A sum of squares for a multi-spin Ising model in a transverse field on a square with a triangular roof

Each site has a spin ½ with Pauli matrices X, Y, Z, and a string is a product of these. Enclose the lowest eigenvalue E₀ of
  (a) H = Z₁Z₂Z₃Z₄ − 3Z₁Z₂Z₅ − 4X₁ − 4X₂ − 4X₃ − 4X₄ − X₅
  (b) H = −Z₁Z₂Z₃Z₄ + Z₁Z₂Z₅ − X₁ − X₂ − X₃ − X₄ − X₅
  (c) H = −Z₁Z₂Z₃Z₄ − Z₁Z₂Z₅ − 3X₁ − 3X₂ − 3X₃ − 3X₄ − 3X₅

Bounds are rounded outwards (lower ones down, upper ones up). Unless stated otherwise, percentages come from the rounded numbers as printed.

(a) Giving each term its own lowest eigenvalue, E₀ ≥ −21. The aim is to write the energy as a constant plus squares A†A, whose means cannot be negative. H is unchanged by the site permutation (1 2)(3 4). Average the ground state over the group that this generates, and write ≃ between operators that then have equal means. Then H ≃ Z₁Z₂Z₃Z₄ − 3Z₁Z₂Z₅ − 8X₁ − 8X₃ − X₅. In A†A, two strings with real coefficients leave a cross term only if they commute, and a relative factor i reverses that. Take
  A₁ = 10 − 3Z₁Z₂Z₅ − 8X₂ − X₅
    A₁² = 174 − 60Z₁Z₂Z₅ − 160X₂ − 20X₅ + 16X₂X₅ ≃ 174 − 60Z₁Z₂Z₅ − 160X₁ − 20X₅ + 16X₁X₅
  A₂ = 8 + Z₁Z₂Z₃Z₄ − 8X₃
    A₂² = 129 + 16Z₁Z₂Z₃Z₄ − 128X₃
Let W = 4A₁² + 5A₂², and compare it with the energy term by term:
operator | coefficient in W | in 80H
Z₁Z₂Z₃Z₄ | 5·16 = 80 | 80
Z₁Z₂Z₅ | 4·(−60) = −240 | −240
X₁ | 4·(−160) = −640 | −640
X₃ | 5·(−128) = −640 | −640
X₅ | 4·(−20) = −80 | −80
X₁X₅ | 4·16 = 64 | 0
1 | 4·174 + 5·129 = 1341 | 0
So 80H ≃ W − 1341 − 64X₁X₅. As ⟨W⟩ ≥ 0 and no string's mean exceeds 1 in size, E₀ ≥ (−1341 − 64)/80 = −281/16 = −17.5625.

For an upper bound, take these blocks side by side (unnormalized, with Z = 1 on ↑):
  4|↑↑↑⟩ + 3|↑↑↓⟩ + 3|↑↓↑⟩ + 4|↑↓↓⟩ + 3|↓↑↑⟩ + 4|↓↑↓⟩ + 4|↓↓↑⟩ + 3|↓↓↓⟩ on sites 1, 2 and 5, with ⟨X₁⟩ = ⟨X₂⟩ = ⟨X₅⟩ = 24/25, ⟨Z₁Z₂⟩ = 0, ⟨Z₁Z₂Z₅⟩ = 7/25
  |↑↑⟩ + |↑↓⟩ + |↓↑⟩ + |↓↓⟩ on sites 3 and 4, with ⟨X₃⟩ = ⟨X₄⟩ = 1, ⟨Z₃Z₄⟩ = 0
A term's mean is the product of its parts' means in the blocks. This gives ⟨H⟩ = −3·(7/25) − 4·(24/25) − 4·(24/25) − 4 − 4 − 24/25 = −17.48.

Hence −17.5625 ≤ E₀ ≤ −17.48, a gap of 0.47% of the trial energy's depth below the spectrum's mean (at 0). Numerically (uncertified) E₀ ≈ −17.5203, so the lower bound has 51% of the slack. Of the unrounded lower bound's slack in the ground state, in shares rounded to add up, the squares in turn hold 61%, 35%, and the leftover terms 4%.

(b) Term by term, E₀ ≥ −7. Average as before. Then H ≃ −Z₁Z₂Z₃Z₄ + Z₁Z₂Z₅ − 2X₁ − 2X₃ − X₅. Take
  A₁ = 3 − Z₁Z₂Z₃Z₄ + Z₁Z₂Z₅ − 3X₂
    A₁² = 20 − 6Z₁Z₂Z₃Z₄ + 6Z₁Z₂Z₅ − 18X₂ − 2Z₃Z₄Z₅ ≃ 20 − 6Z₁Z₂Z₃Z₄ + 6Z₁Z₂Z₅ − 18X₁ − 2Z₃Z₄Z₅
  A₂ = 9 − 2Z₁Z₂Z₃Z₄ − 9X₃ + Z₃Z₄Z₅
    A₂² = 167 − 36Z₁Z₂Z₃Z₄ − 162X₃ + 18Z₃Z₄Z₅ − 4Z₁Z₂Z₅
  A₃ = 10 + 4Z₁Z₂Z₅ − 9X₅
    A₃² = 197 + 80Z₁Z₂Z₅ − 180X₅
Let W = 18A₁² + 2A₂² + A₃²:
operator | in W | in 180H
Z₁Z₂Z₃Z₄ | 18·(−6) + 2·(−36) = −180 | −180
Z₁Z₂Z₅ | 18·6 + 2·(−4) + 80 = 180 | 180
X₁ | 18·(−18) = −324 | −360
X₃ | 2·(−162) = −324 | −360
X₅ | −180 | −180
Z₃Z₄Z₅ | 18·(−2) + 2·18 = 0 | 0
1 | 18·20 + 2·167 + 197 = 891 | 0
So 180H ≃ W − 891 − 36X₁ − 36X₃. Thus E₀ ≥ (−891 − 36 − 36)/180 = −5.35.

For an upper bound, start from the state with X₁ = X₂ = X₃ = X₄ = X₅ = 1. With c = cos θ and s = sin θ, U = exp(iθG/2) has U†PU = cP + i·sPG if P anticommutes with G. Apply U in turn for
  G = Z₁Z₂Y₅, c₁ = 24/25, s₁ = −7/25
  G = Z₁Z₂Z₃Y₄, c₂ = 24/25, s₂ = 7/25
Only products of the fixed strings have nonzero means in the starting state, so ⟨Z₁Z₂Z₃Z₄⟩ = s₂ = 7/25, ⟨Z₁Z₂Z₅⟩ = s₁ = −7/25, ⟨X₁⟩ = ⟨X₂⟩ = c₁c₂ = 576/625, ⟨X₃⟩ = ⟨X₄⟩ = c₂ = 24/25, ⟨X₅⟩ = c₁ = 24/25. This gives ⟨H⟩ = −7/25 − 7/25 − 576/625 − 576/625 − 24/25 − 24/25 − 24/25 = −5.2832.

Hence −5.35 ≤ E₀ ≤ −5.2832, a gap of 1.3% of the trial energy's depth below the spectrum's mean (at 0). Numerically E₀ ≈ −5.2925, so the lower bound has 86% of the slack. The squares hold 43%, 7%, 9%, and the leftover terms 41%.

(c) Term by term, E₀ ≥ −17. Average as before. Then H ≃ −Z₁Z₂Z₃Z₄ − Z₁Z₂Z₅ − 6X₁ − 6X₃ − 3X₅. Take
  A₁ = 9 − Z₁Z₂Z₅ − 6X₂ − 3X₅
    A₁² = 127 − 18Z₁Z₂Z₅ − 108X₂ − 54X₅ + 36X₂X₅ ≃ 127 − 18Z₁Z₂Z₅ − 108X₁ − 54X₅ + 36X₁X₅
  A₂ = 6 − Z₁Z₂Z₃Z₄ − 6X₄
    A₂² = 73 − 12Z₁Z₂Z₃Z₄ − 72X₄ ≃ 73 − 12Z₁Z₂Z₃Z₄ − 72X₃
Let W = 2A₁² + 3A₂²:
operator | in W | in 36H
Z₁Z₂Z₃Z₄ | 3·(−12) = −36 | −36
Z₁Z₂Z₅ | 2·(−18) = −36 | −36
X₁ | 2·(−108) = −216 | −216
X₃ | 3·(−72) = −216 | −216
X₅ | 2·(−54) = −108 | −108
X₁X₅ | 2·36 = 72 | 0
1 | 2·127 + 3·73 = 473 | 0
So 36H ≃ W − 473 − 72X₁X₅. Thus E₀ ≥ (−473 − 72)/36 = −545/36 ≥ −15.1389.

For an upper bound, take these blocks side by side:
  7|↑↑↑⟩ + 6|↑↑↓⟩ + 6|↑↓↑⟩ + 7|↑↓↓⟩ + 6|↓↑↑⟩ + 7|↓↑↓⟩ + 7|↓↓↑⟩ + 6|↓↓↓⟩ on sites 1, 2 and 5, with ⟨X₁⟩ = ⟨X₂⟩ = ⟨X₅⟩ = 84/85, ⟨Z₁Z₂⟩ = 0, ⟨Z₁Z₂Z₅⟩ = 13/85
  |↑↑⟩ + |↑↓⟩ + |↓↑⟩ + |↓↓⟩ on sites 3 and 4, with ⟨X₃⟩ = ⟨X₄⟩ = 1, ⟨Z₃Z₄⟩ = 0
This gives ⟨H⟩ = −13/85 − 3·(84/85) − 3·(84/85) − 3 − 3 − 3·(84/85) = −1279/85 ≤ −15.0470.

Hence −15.1389 ≤ E₀ ≤ −15.0470, a gap of 0.61% of the trial energy's depth below the spectrum's mean (at 0). Numerically E₀ ≈ −15.0973, so the upper bound has 55% of the slack. The squares hold 33%, 50%, and the leftover terms 17%.